Positive kernels for the spin-½ chain with Heisenberg couplings (2/3)^(r − 1) and short-range Ising bonds

Each site n ∈ ℤ has a spin Sₙ of length ½ (ħ = 1), and

H = Σₙ Σᵣ J(r) Sₙ·Sₙ₊ᵣ + Σₙ [−0.5 SᶻₙSᶻₙ₊₁],

with J(r) = (2/3)^(r − 1) for every r ≥ 1. Bound the ground-state energy per site, e, with no cut-off on the range.

Bounds are rounded outwards (lower ones down, upper ones up), and each term of a lower bound, such as the self-energy, is rounded down. Gaps and percentages come from the printed numbers.

For a block of ℓ adjacent spins with total spin T, let Q(ℓ) = T² ≥ 0. Summed over positions, it holds each pair at distance r < ℓ with weight 2(ℓ − r), and each Sₙ² with weight ℓ. Since J = 1, 2/3, 4/9, 8/27, 16/81, 32/243, … is convex, the numbers a(ℓ) = [J(ℓ − 1) − 2J(ℓ) + J(ℓ + 1)]/2 are positive: a(4) = 2/81, a(5) = 4/243, a(6) = 8/729, a(7) = 16/2187, …. Per site, the sum of a(ℓ)Q(ℓ) over ℓ ≥ 4 is ½G(0) Sₙ² + Σᵣ G(r) Sₙ·Sₙ₊ᵣ, where G equals J for r ≥ 3 and continues inwards along a straight line, G(2) = 16/27, G(1) = 20/27 and G(0) = 8/9. G is called a positive kernel because this operator is nonnegative. Odd blocks have half-integer spin and Q ≥ 3/4, so it is even at least (3/4)[a(5) + a(7) + …] ≥ 0.0222.

Taking that operator out of H leaves J − G = 7/27 at r = 1 and 2/27 at r = 2, the short-range terms, and the self-energy −(4/9) Sₙ² = −1/3. Apart from that constant, this is the sum of the translates of

K = (7/54) (S₁·S₂ + S₂·S₃) + (2/27) S₁·S₃ − (1/4) (Sᶻ₁Sᶻ₂ + Sᶻ₂Sᶻ₃),

and so at least K's lowest level per site. The sectors of K begin at −1/18 ≈ −0.0556 for total Sᶻ = ±½ (3 states) and −1/24 ≈ −0.042 for ±3/2 (1). So e ≥ −0.0556 − 0.3334 + 0.0222 = −0.3668.

A matrix-product state of bond dimension 24, with blocks of over 49 spins bounded piecewise by Cauchy–Schwarz, gives e ≤ −0.3153. It has ⟨Q(4)⟩ = 0.75, ⟨Q(5)⟩ = 0.78, ⟨Q(6)⟩ = 0.78, ⟨Q(7)⟩ = 0.78 and ⟨Q(12)⟩ = 0.81. Its Σ a(ℓ)[⟨Q(ℓ)⟩ − min Q(ℓ)] over 4 ≤ ℓ ≤ 49 is 0.035, which is 68% of the gap from −0.3153 down to −0.3668.

Using only blocks with ℓ ≥ 6 gives G(0), …, G(4) ≈ 0.5267, 0.4609, 0.3951, 0.3292, 0.2634, so J − G ≈ 0.5391, 0.2716, 0.1152, 0.0329. Sharing each remaining term unevenly among its copies on five spins gives

K = 0.106 S₁·S₂ + 0.16355 S₂·S₃ + 0.16355 S₃·S₄ + 0.106 S₄·S₅ + 0.098 S₁·S₃ + 0.0756 S₂·S₄ + 0.098 S₃·S₅ + 0.0576 S₁·S₄ + 0.0576 S₂·S₅ + 0.0329 S₁·S₅ − 0.075 Sᶻ₁Sᶻ₂ − 0.175 Sᶻ₂Sᶻ₃ − 0.175 Sᶻ₃Sᶻ₄ − 0.075 Sᶻ₄Sᶻ₅.

The sectors of K begin at −0.15053 for total Sᶻ = ±½, −0.066 for ±3/2 and 0.1147 for ±5/2. So e ≥ −0.1506 − 0.1976 (self-energy) + 0.0098 (odd blocks) − 0.0001 (rounding of the couplings) = −0.3385.

Below, couplings that fit in a cluster are bounded by minimizing over density matrices with equal left and right marginals. The longer ones are each set to their least value, −0.75 J(r), or absorbed in a kernel that equals J at those distances. It is the straight line, or an optimized one that may hold any squares of weighted sums of 25 adjacent spins and reweight the odd blocks. A gap is the distance to −0.3153 as a fraction of |e| ≈ 0.3153.

spins | ΣJ beyond the cluster | bond by bond | gap | straight line | gap | optimized | gap | its time
3 | 1.3 | −1.50001 | 376% | −0.3667 | 16% | −0.347 | 10% | 0.1 s
4 | 0.89 | −1.167 | 270% | −0.3667 | 16% | −0.347 | 10% | 0.2 s
5 | 0.59 | −0.812 | 158% | −0.338 | 7.2% | −0.329 | 4.3% | 0.2 s
6 | 0.40 | −0.686 | 118% | −0.333 | 5.6% | −0.328 | 4.0% | 0.2 s
7 | 0.26 | −0.527 | 67% | −0.3243 | 2.9% | −0.3216 | 2.0% | 0.4 s
8 | 0.18 | −0.481 | 53% | −0.3239 | 2.7% | −0.3215 | 2.0% | 3 s

Altogether −0.3215 ≤ e ≤ −0.3153. The lower bound comes from the table's optimized entry for eight spins, by a separate certificate that is not printed. On eight spins the optimized kernel leaves a gap of 0.0062, 27 times smaller than the 0.1657 from bounding far bonds one by one. The kernels there, and the uncertified means of Sₙ·Sₙ₊ᵣ, are:

r | J | straight-line G | optimized G | mean with the optimized G | in the trial state
0 | – | 0.215 | 0.228 | – | –
1 | 1.0 | 0.195 | 0.205 | −0.406 | −0.349
2 | 0.67 | 0.176 | 0.191 | 0.076 | −0.043
3 | 0.44 | 0.156 | 0.168 | −0.100 | 0.009
4 | 0.30 | 0.137 | 0.148 | 0.122 | 0.023
5 | 0.20 | 0.117 | 0.127 | −0.100 | −0.014
6 | 0.13 | 0.098 | 0.104 | 0.076 | 0.004
7 | 0.088 | 0.078 | 0.084 | −0.406 | −0.003